Two strictly correlated electrons in a nanocrystal of 13 cubes

In continuous space, the density ρ is constant on unit cubes, listed with their lowest corners: A (0,1,0) 0.4, B (0,1,1) 0.15, C (1,1,1) 0.15, D (2,1,1) 0.1, E (1,0,2) 0.15, F (0,1,2) 0.15, G (1,1,2) 0.35, H (2,1,2) 0.1, J (1,2,2) 0.1, K (2,2,2) 0.1, L (2,1,3) 0.1, M (1,2,3) 0.1, P (2,2,3) 0.05. Pairs at distance d repel with w = 1/d. V is the least mean repulsion of any plan, a joint distribution of the 2 positions with density ρ.

Bounds on V are rounded outwards (lower ones down, upper ones up). Gaps come from the printed numbers.

With ∫rρ = (2.75, 3.2, 4.05) and ∫r²ρ = 21.00, the mean d² of a pair is at most about 2(21.00 − 34.21/2) = 7.79, which would need a fixed centre of mass. As w is falling and convex in d², V ≥ 0.358.

A plan on cell centres becomes a continuous one, with the same distances, when all particles slide together across their cells. This one gives V ≤ 0.437:
probability | cells | d² | repulsion, rounded
0.35 | AG | 5 | 0.447
0.05 | AH | 8 | 0.354
0.05 | BH | 5 | 0.447
0.1 | BL | 8 | 0.354
0.1 | CM | 5 | 0.447
0.05 | CP | 6 | 0.408
0.1 | DF | 5 | 0.447
0.1 | EJ | 4 | 0.500
0.05 | EK | 5 | 0.447
0.05 | FK | 5 | 0.447

For a lower bound, take any plan and round each coordinate up or down at random, independently and without bias, to a mesh of spacing h. That adds a variance of h²/6 on average, so if w″ ≤ κ the repulsion rises by at most κh²/6 for each pair and axis, or κh²/2 in all. Lowering 1/d to (3c² − d²)/(2c³) for d < c makes κ = 2/c³. Whatever the plan, each cell's weight goes equally to its corners, giving node occupations m. So for any potential u on the nodes, the rounded plan costs at least the mesh bound, Σmu + min(repulsion − Σu), minimized over all their configurations. For h = 1 and c = 2.7, with an optimal u rounded:
y = 1, z = 0, x = 0, 1: m = 0.05, 0.05; u = 0.014, 0.044
y = 2, z = 0, x = 0, 1: m = 0.05, 0.05; u = 0.024, 0.058
y = 1, z = 1, x = 0, 1, 2, 3: m = 0.06875, 0.0875, 0.03125, 0.0125; u = 0.08, 0.145, 0.131, 0.061
y = 2, z = 1, x = 0, 1, 2, 3: m = 0.06875, 0.0875, 0.03125, 0.0125; u = 0.09, 0.16, 0.145, 0.076
y = 0, z = 2, x = 1, 2: m = 0.01875, 0.01875; u = 0.114, 0.099
y = 1, z = 2, x = 0, 1, 2, 3: m = 0.0375, 0.11875, 0.10625, 0.025; u = 0.114, 0.2, 0.191, 0.1
y = 2, z = 2, x = 0, 1, 2, 3: m = 0.0375, 0.1125, 0.1125, 0.0375; u = 0.128, 0.226, 0.216, 0.114
y = 3, z = 2, x = 1, 2, 3: m = 0.0125, 0.025, 0.0125; u = 0.128, 0.114, 0.065
y = 0, z = 3, x = 1, 2: m = 0.01875, 0.01875; u = 0.099, 0.085
y = 1, z = 3, x = 0, 1, 2, 3: m = 0.01875, 0.08125, 0.0875, 0.025; u = 0.099, 0.17, 0.155, 0.085
y = 2, z = 3, x = 0, 1, 2, 3: m = 0.01875, 0.0875, 0.1125, 0.04375; u = 0.114, 0.184, 0.165, 0.099
y = 3, z = 3, x = 1, 2, 3: m = 0.025, 0.04375, 0.01875; u = 0.114, 0.1, 0.045
y = 1, z = 4, x = 2, 3: m = 0.0125, 0.0125; u = 0.053, 0.019
y = 2, z = 4, x = 1, 2, 3: m = 0.0125, 0.03125, 0.01875; u = 0.083, 0.068, 0.029
y = 3, z = 4, x = 1, 2, 3: m = 0.0125, 0.01875, 0.00625; u = 0.044, 0.034, 0
Rounded down, Σmu is 0.2643 and the minimum is 0.0873, with particles at (3, 2, 1) and (1, 1, 3).

Finer meshes, with upper bounds from sliding plans across cells of side h (the best of which stands for V in gap/V), give
h | nodes | c | mesh bound | κh²/2, rounded up | V ≥ | V ≤ | gap/V | time
1 | 46 | 2.7 | 0.351 | 0.051 | 0.300 | 0.437 | 34% | 0.02 s
1/2 | 213 | 2.5 | 0.380 | 0.016 | 0.364 | 0.410 | 11% | 0.1 s
1/3 | 580 | 2.4 | 0.3875 | 0.0081 | 0.3794 | 0.4026 | 5.8% | 0.5 s
1/4 | 1225 | 2.4 | 0.3893 | 0.0046 | 0.3847 | 0.4003 | 3.9% | 3 s

Averages over the finest plan (uncertified):
one electron in | its partner's position | distance
A, around (0.5, 1.5, 0.5) | (1.6, 1.6, 2.6) | 2.6
B, around (0.5, 1.5, 1.5) | (2.5, 1.8, 2.9) | 2.6
C, around (1.5, 1.5, 1.5) | (1.6, 1.9, 3.5) | 2.5
D, around (2.5, 1.5, 1.5) | (0.6, 1.6, 2.6) | 2.4
E, around (1.5, 0.5, 2.5) | (1.4, 2.4, 2.0) | 2.4
F, around (0.5, 1.5, 2.5) | (2.5, 1.7, 1.8) | 2.4
G, around (1.5, 1.5, 2.5) | (0.8, 1.6, 0.8) | 2.5
H, around (2.5, 1.5, 2.5) | (0.3, 1.6, 1.5) | 2.6
J, around (1.5, 2.5, 2.5) | (1.3, 0.6, 1.9) | 2.4
K, around (2.5, 2.5, 2.5) | (0.7, 1.1, 2.0) | 2.5
L, around (2.5, 1.5, 3.5) | (0.9, 1.7, 1.5) | 2.7
M, around (1.5, 2.5, 3.5) | (1.5, 1.3, 1.4) | 2.5
P, around (2.5, 2.5, 3.5) | (1.1, 1.3, 1.8) | 2.6